A Schur complement for the transverse-field Ising model on a star with four arms

The bonds ⟨ij⟩ are 1–2, 1–3, 1–4, 1–5. With Pauli matrices, H = Σ J ZᵢZⱼ − Σ h Xᵢ. Enclose the lowest eigenvalue E₀ for
  (a) J = −1; h = 3
  (b) J = 1; h = 1
  (c) J = −1; h = 4

Bounds, including intermediate ones, are rounded outwards (lower ones down, upper ones up). Percentages come from the rounded numbers as printed.

(a) No off-diagonal element is positive, so by Perron–Frobenius some ground state is nonnegative and has every symmetry. Up to the site permutations (2 3 4 5) and (2 3), and flipping all spins, the amplitudes (with their weights) are ψ₁ on ↑↑↑↑↑ (2), ψ₂ on ↓↑↑↑↑ (2), ψ₃ on ↑↓↑↑↑ (8), ψ₄ on ↓↓↑↑↑ (8), ψ₅ on ↑↓↓↑↑ (12). The weight w counts the configurations that share an amplitude. H is symmetric for the squared norm Σ wψ², and ⟨H⟩ = Σ wψ(Hψ)/Σ wψ². On the amplitudes, H acts as
  (Hψ)₁ = −4ψ₁ − 3ψ₂ − 12ψ₃
  (Hψ)₂ = −3ψ₁ + 4ψ₂ − 12ψ₄
  (Hψ)₃ = −3ψ₁ − 2ψ₃ − 3ψ₄ − 9ψ₅
  (Hψ)₄ = −3ψ₂ − 3ψ₃ + 2ψ₄ − 9ψ₅
  (Hψ)₅ = −6ψ₃ − 6ψ₄ − 3ψ₅

Single out ψ₁, which has the lowest diagonal entry. Call its index a, and write Hₐₖ for the coefficient of ψₖ in (Hψ)ₐ. The block Q of the other amplitudes has no positive off-diagonal element. So for any positive vector u, it exceeds the diagonal matrix of the ratios dₖ = (Qu)ₖ/uₖ by a sum of squares. Eliminating those amplitudes then proves H ≥ E, if E is below every dₖ and Σₖ HₐₖHₖₐ/(dₖ − E) ≤ Hₐₐ − E. With u = (1, …, 1) the ratios are −8, −14, −13, −15, and E = −17.04 passes:
  9/(−8 + 17.04) + 36/(−14 + 17.04) ≤ 12.8377 ≤ −4 + 17.04 = 13.04.

With u = (16, 25, 18, 21) the ratios are −19/2, −293/25, −46/3, −107/7, and E = −15.38 passes:
  9/(−19/2 + 15.38) + 36/(−293/25 + 15.38) ≤ 11.3667 ≤ −4 + 15.38 = 11.38.

For an upper bound, ψ = (10, 5, 8, 6, 7) has Hψ = (−151, −82, −127, −90, −105) and ⟨H⟩ = (−3020 − 820 − 8128 − 4320 − 8820)/(200 + 50 + 512 + 288 + 588) ≤ −15.3284. Second-order perturbation theory, Hₐₐ − Σₖ HₐₖHₖₐ/(Hₖₖ − Hₐₐ), gives −4 − 9/8 − 18 = −23.125, provably too low.

Hence −15.38 ≤ E₀ ≤ −15.3284, a gap of 0.46% of the trial energy's depth below the best unsymmetrized configuration (at −4). Numerically (uncertified) E₀ ≈ −15.3378, so the lower bound has 82% of the slack.

(b) Now
  (Hψ)₁ = 4ψ₁ − ψ₂ − 4ψ₃
  (Hψ)₂ = −ψ₁ − 4ψ₂ − 4ψ₄
  (Hψ)₃ = −ψ₁ + 2ψ₃ − ψ₄ − 3ψ₅
  (Hψ)₄ = −ψ₂ − ψ₃ − 2ψ₄ − 3ψ₅
  (Hψ)₅ = −2ψ₃ − 2ψ₄ − ψ₅

Single out ψ₂. With u = (1, …, 1) the ratios are 0, −3, −6, −5, and E = −7.28 passes:
  1/(0 + 7.28) + 4/(−6 + 7.28) ≤ 3.2624 ≤ −4 + 7.28 = 3.28.

With u = (2, 2, 5, 3) the ratios are 0, −6, −21/5, −17/3, and E = −6.19 passes:
  1/(0 + 6.19) + 4/(−21/5 + 6.19) ≤ 2.1717 ≤ −4 + 6.19 = 2.19.

For an upper bound, ψ = (4, 22, 4, 11, 6) has Hψ = (−22, −136, −25, −66, −36) and ⟨H⟩ = (−176 − 5984 − 800 − 5808 − 2592)/(32 + 968 + 128 + 968 + 432) = −480/79 ≤ −6.0759. Second-order perturbation theory gives −4 − 1/8 − 2 = −6.125, within the bounds.

Hence −6.19 ≤ E₀ ≤ −6.0759, a gap of 5.5% of the trial energy's depth below the best unsymmetrized configuration (at −4). Numerically E₀ ≈ −6.0783, so the lower bound has 98% of the slack.

(c) Now
  (Hψ)₁ = −4ψ₁ − 4ψ₂ − 16ψ₃
  (Hψ)₂ = −4ψ₁ + 4ψ₂ − 16ψ₄
  (Hψ)₃ = −4ψ₁ − 2ψ₃ − 4ψ₄ − 12ψ₅
  (Hψ)₄ = −4ψ₂ − 4ψ₃ + 2ψ₄ − 12ψ₅
  (Hψ)₅ = −8ψ₃ − 8ψ₄ − 4ψ₅

Single out ψ₁. With u = (1, …, 1) the ratios are −12, −18, −18, −20, and E = −21.96 passes:
  16/(−12 + 21.96) + 64/(−18 + 21.96) ≤ 17.7681 ≤ −4 + 21.96 = 17.96.

For an upper bound, ψ = (9, 5, 8, 6, 7) has Hψ = (−184, −112, −160, −124, −140) and ⟨H⟩ = (−3312 − 1120 − 10240 − 5952 − 11760)/(162 + 50 + 512 + 288 + 588) = −20.24. Ignoring the degeneracy H₁₁ = H₅₅, second-order perturbation theory gives −4 − 2 − 32 = −38, provably too low.

Hence −21.96 ≤ E₀ ≤ −20.24, a gap of 11% of the trial energy's depth below the best unsymmetrized configuration (at −4). Numerically E₀ ≈ −20.2519, so the lower bound has over 99% of the slack.